Lehmann's bounds on four ¹Σ⁺ levels of BeLiHe⁷⁺ (line with spacings R and 2R, R = 0.8 bohr)

Two electrons move in the continuum around fixed nuclei: Li, He and Be lie on a line in that order, with spacings R and 2R, where R = 0.8. In atomic units Ĥ = h₁ + h₂ + 1/r₁₂, with h = −∇²/2 − 3/r_Li − 2/r_He − 4/r_Be. Energies omit the nuclear repulsion, 6/0.8 + 8/1.6 + 12/2.4 = 17.5. The point group is C∞v, of whose rotations about the z axis only multiples of 45° are used to sort the states. In the sector ¹Σ⁺ (totally symmetric), the levels are E₀ ≤ E₁ ≤ …, with each multiplet counted once. Enclose the lowest few together.

Energy bounds are rounded outwards (lower ones and ρ down, upper ones up), and certified gaps are rounded up. Heights above E₀ and their percentages come from the printed bounds.

The states of h below −2.55 are counted by the eigenvalues above 1 of its Birman–Schwinger kernel. Expanding that in 1518 Sturmians, with a bound on the rest, shows that eigenvalue number 18 is at most 0.967, so there are only 17: 7×σ + 4×π + δ. Gaussian orbitals |i⟩ approximate those, and 5×σ + 3×π more allow for correlation. Bounds on their residuals prove h ≥ Σ eᵢ|i⟩⟨i| − 2.55(1 − P), where P projects on all 28. These are the main ones used below, with their radius about the centre of charge, their mean inverse distance from each kind of centre (which shows where they sit) and their e:

orbital | √⟨r²⟩ | ⟨1/r_Li⟩ | ⟨1/r_He⟩ | ⟨1/r_Be⟩ | e
1σ | 1.21 | 0.42 | 0.64 | 3.97 | −10.522
2σ | 1.14 | 2.63 | 1.76 | 0.49 | −9.081
3σ | 1.02 | 1.58 | 1.80 | 0.72 | −6.451
4σ | 1.4 | 0.81 | 1.18 | 0.94 | −4.302
5σ | 2.0 | 0.42 | 0.52 | 1.04 | −3.874

Without repulsion a configuration has its bare energy, the sum of its e. A state with an electron outside P is only known to lie above −10.522 − 2.55 = −13.072, a ceiling on every bound from these orbitals. Bazley's projection restores part of the repulsion: by Cauchy–Schwarz, 1/r₁₂ is at least the operator that is (Q r₁₂ Q)⁻¹ on a set Q of configurations and 0 elsewhere, so that replacement lowers every level.

Alone in Q, a configuration is lifted by 1/⟨r₁₂⟩, which is less than its true ⟨1/r₁₂⟩, while the others stay at their bare energies. The lowest few are:

sector | configuration | bare | ⟨r₁₂⟩ | bare + 1/⟨r₁₂⟩ | ⟨1/r₁₂⟩
¹Σ⁺ | (1σ)² | −10.522 − 10.522 = −21.044 | 0.5551 | −19.24 | 2.48
¹Σ⁺ | 1σ 2σ | −10.522 − 9.081 = −19.603 | 2.170 | −19.14 | 0.499
¹Σ⁺ | (2σ)² | −9.081 − 9.081 = −18.162 | 0.7683 | −16.86 | 1.75
¹Σ⁺ | 1σ 3σ | −10.522 − 6.451 = −16.973 | 1.746 | −16.40 | 0.735
¹Σ⁺ | 2σ 3σ | −9.081 − 6.451 = −15.532 | 0.9262 | −14.45 | 1.57
¹Σ⁺ | 1σ 4σ | −10.522 − 4.302 = −14.824 | 1.646 | −14.22 | 0.928
¹Σ⁺ | 1σ 5σ | −10.522 − 3.874 = −14.396 | 1.355 | −13.66 | 1.04

That projection supplies a ρ ≤ Eₙ. Take the lowest n Ritz functions ψ of K correlated Gaussians, with upper bounds λ and residuals r = (Ĥ − λ)ψ. If their matrix of (Ĥ − x)(Ĥ − ρ) has k negative eigenvalues, then at least k levels lie between x and ρ, so Eₙ₋ₖ > x. That is Lehmann's bound. Even with half its kinetic energy, h is certified to stay above −23. So with T the electrons' kinetic energy and any s > 0, Ĥ + c ≥ (T + s)/2 for c = 46 + s/2. Dividing the product by Ĥ + c gives a weighted bound, in which (ρ + c)μ takes the place of ‖r‖² when x is near λ, for a certified μ ≥ 2⟨r|(T + s)⁻¹|r⟩. For comparison, "one by one" estimates the gap from applying that to single functions from the top down, each taking as its ρ the better of the result for the level above and Bazley's bound on it.

¹Σ⁺ has 12·13/2 (σ⊗σ) + 7·8/2 (π⊗π) + 1·2/2 (δ⊗δ) = 107 configurations. With Q made from the lowest orbitals:

orbitals | size of Q | E₀ ≥ | E₁ ≥ | E₂ ≥ | E₃ ≥ | E₄ ≥
1 | 1 | −19.603 | −19.243 | −18.162 | −16.973 | −15.532
2 | 3 | −19.268 | −19.104 | −16.973 | −16.854 | −15.532
3 | 6 | −19.265 | −19.077 | −16.808 | −16.362 | −14.824
5 | 7 | −19.264 | −19.077 | −16.804 | −16.361 | −14.824
8 | 13 | −19.243 | −19.070 | −16.776 | −16.335 | −14.396
12 | 25 | −19.220 | −19.053 | −16.757 | −16.320 | −14.328
17 | 39 | −19.217 | −19.048 | −16.747 | −16.312 | −14.312
22 | 71 | −19.179 | −18.991 | −16.689 | −16.300 | −14.281
28 | 107 | −19.160 | −18.905 | −16.638 | −16.285 | −14.213

Take n = 4, ρ = −14.213, s = 10 and c = 51. In brackets is each Ritz value's gap to its weighted lower bound, with both rounded outwards:

K | λ₀ | λ₁ | λ₂ | λ₃ | seconds
8 | −18.500 (14.058) | −18.245 (7.656) | −16.058 (9.533) | −15.465 (8.079) | 0.3
16 | −19.000 (2.359) | −18.557 (2.398) | −16.370 (4.131) | −16.051 (4.194) | 0.5
32 | −19.099 (0.645) | −18.672 (0.346) | −16.497 (1.511) | −16.202 (1.474) | 1.2
64 | −19.133 (0.086) | −18.687 (0.087) | −16.528 (0.257) | −16.251 (0.321) | 2.9
128 | −19.1375 (0.0091) | −18.6910 (0.0089) | −16.535 (0.031) | −16.259 (0.034) | 9.7
256 | −19.13796 (0.00085) | −18.69139 (0.00076) | −16.5362 (0.0030) | −16.2599 (0.0034) | 37

At K = 256, the certified gaps compare with the estimates from the matrix's diagonal alone:

level | ‖r‖²/(ρ − λ) | unweighted gap | μ(ρ + c)/(ρ − λ) | weighted gap | one by one
E₀ | 3.65/4.92496 ≈ 0.74 | 0.76 | 0.000112·36.787/4.92496 ≈ 0.00084 | 0.00085 | 0.0081
E₁ | 4.50/4.47839 ≈ 1.0 | 1.1 | 9.19×10⁻⁵·36.787/4.47839 ≈ 0.00075 | 0.00076 | 0.0015
E₂ | 1.53/2.3232 ≈ 0.66 | 1.5 | 0.000187·36.787/2.3232 ≈ 0.0030 | 0.0030 | 0.024
E₃ | 3.63/2.0469 ≈ 1.8 | 0.94 | 0.000180·36.787/2.0469 ≈ 0.0032 | 0.0034 | 0.0032

level | leading configurations (uncertified) | best enclosure | height above E₀
E₀ | 1σ 2σ 93%, (1σ)² 6% | [−19.13881, −19.13796] | —
E₁ | (1σ)² 91%, 1σ 2σ 6% | [−18.69215, −18.69139] | [0.44581, 0.44742] (±0.18%)
E₂ | (2σ)² 97% | [−16.5392, −16.5362] | [2.59876, 2.60261] (±0.074%)
E₃ | 1σ 3σ 97% | [−16.2633, −16.2599] | [2.87466, 2.87891] (±0.074%)